The spinless Salpeter equation for a particle of mass 5 in a sum of two powers

In the continuum in three dimensions (ħ = c = 1), H = √(p² + 25) + V(r), with V = r² − 1/√r. Bound the lowest level E for ℓ = 0, 1 and 2. Gaps are relative to the kinetic energy, without the rest mass.

Bounds are rounded outwards (lower ones down, upper ones up). Gaps and other percentages come from the printed numbers.

Two local substitutes for the root give lower bounds. One is Herbst's inequality, which in the sector ℓ is |p| ≥ C/r with C = 2Γ(ℓ/2 + 1)²/Γ(ℓ/2 + ½)². It's applied after √(p² + 25) ≥ s|p| + 5√(1 − s²) for any s in [0, 1]. The other uses that the square root is operator monotone: for any φ(r), 25 + p² ≥ M = 25 + φ′ + (2ℓ + 2)φ/r − φ², so H ≥ V + √M if M ≥ 0. From above, the root lies below each tangent (25 + p² + μ²)/(2μ), which gives a Schrödinger operator, and Ritz's method can take it exactly in momentum space. All bounds are proved in interval arithmetic. Brackets show the gap to the best bound on the other side.

For ℓ = 0, where the kinetic energy is about 0.758 (uncertified):
- With C = 2/π and s = 0.45, V + 0.45C/r ≥ −0.7919, with its minimum at r ≈ 0.26, and the mass adds about 4.4651, so E ≥ 3.673 (98%).
- φ = 2.5 gives M = 5/r + 18.75 and E ≥ 4.169 (33%), tightest at r ≈ 0.40.
- φ = 1.33 + 11.95r/(4 + r²) gives M = 2.66/r + 23.2311 + 35.85/(4 + r²) − 31.787r/(4 + r²) − 166.7025r²/(4 + r²)² and E ≥ 4.393 (3.2%), tightest at r ≈ 0.20 and 0.64.
- The best φ solves a Klein–Gordon problem: a validated node count shows 25 + p² ≥ max(4.4103 − V, 0)², so E ≥ 4.4103 (0.89%).
- The nonrelativistic tangent μ = 5 adds 5 to the level of p²/10 + V, at most −0.49708, so E ≤ 4.5030 (12%).
- The tangent μ = 5.73 adds about 5.04650 to the level of p²/11.46 + V, at most −0.59215, so E ≤ 4.4544 (5.8%).
- The radial function e^(−3.2r) has ⟨V⟩ ≈ −1.38853 and ⟨p²⟩ = 10.24, so Jensen's inequality would put its kinetic term below 5.93633. Its momentum density, ∝ p²/(p² + 10.24)⁴, gives about 5.84286, so E ≤ 4.4544 (5.8%).
- Polynomials of 4, 6 and 8 terms times e^(−6r) give E ≤ 4.417626, 4.417046 and 4.417025 (1.5 s).
So 4.4103 ≤ E ≤ 4.417025, a gap of 0.89%. The last Ritz step gained 0.31% of that.

For ℓ = 1, where the kinetic energy is about 0.981 (uncertified):
- With C = π/2 and s = 0.48, V + 0.48C/r ≥ 0.3231, with its minimum at r ≈ 0.57, and the mass adds about 4.3863, so E ≥ 4.709 (60%).
- φ = 3 gives M = 12/r + 16 and E ≥ 5.050 (25%), tightest at r ≈ 0.68.
- φ = 0.75 + 14.5r/(4 + r²) gives M = 3/r + 24.4375 + 72.5/(4 + r²) − 21.75r/(4 + r²) − 239.25r²/(4 + r²)² and E ≥ 5.262 (3.7%), tightest at r ≈ 0.80.
- The best φ gives E ≥ 5.2952 (0.35%).
- The nonrelativistic tangent μ = 5 adds 5 to the level of p²/10 + V, at most 0.41386, so E ≤ 5.4139 (12%).
- The tangent μ = 5.98 adds about 5.08030 to the level of p²/11.96 + V, at most 0.24824, so E ≤ 5.3286 (3.4%).
- The radial function r e^(−3.5r) has ⟨V⟩ ≈ −0.67003 and ⟨p²⟩ = 12.25, so Jensen's inequality would put its kinetic term below 6.10328. Its momentum density, ∝ p⁴/(p² + 12.25)⁶, gives about 6.03320, so E ≤ 5.3632 (6.9%).
- Polynomials of 4, 6 and 8 terms times r e^(−10r) give E ≤ 5.4187, 5.3020 and 5.2986 (1.6 s).
So 5.2952 ≤ E ≤ 5.2986, a gap of 0.35%.

For ℓ = 2, where the kinetic energy is about 1.26 (uncertified):
- With C = 8/π and s = 0.55, V + 0.55C/r ≥ 1.271, with its minimum at r ≈ 0.78, and the mass adds about 4.176, so E ≥ 5.44 (45%).
- φ = 3.5 gives M = 21/r + 12.75 and E ≥ 5.75 (20%), tightest at r ≈ 0.86.
- φ = 0.5 + 16.5r/(4 + r²) gives M = 3/r + 24.75 + 115.5/(4 + r²) − 16.5r/(4 + r²) − 305.25r²/(4 + r²)² and E ≥ 5.943 (4.7%), tightest at r ≈ 0.13 and 0.96.
- The best φ gives E ≥ 5.9985 (0.25%).
- The nonrelativistic tangent μ = 5 adds 5 to the level of p²/10 + V, at most 1.17381, so E ≤ 6.1739 (14%).
- The tangent μ = 6.3 adds about 5.13413 to the level of p²/12.6 + V, at most 0.89898, so E ≤ 6.0332 (2.8%).
- The radial function r² e^(−4r) has ⟨V⟩ ≈ −0.25592 and ⟨p²⟩ = 16, so Jensen's inequality would put its kinetic term below 6.40313. Its momentum density, ∝ p⁶/(p² + 16)⁸, gives about 6.33194, so E ≤ 6.0761 (6.2%).
- Polynomials of 4, 6 and 8 terms times r² e^(−6r) give E ≤ 6.003699, 6.001690 and 6.001625 (1.8 s).
So 5.9985 ≤ E ≤ 6.001625, a gap of 0.25%. The last Ritz step gained 2.1% of that.

The step from ℓ = 0 to ℓ = 1 is therefore between 0.878 and 0.889.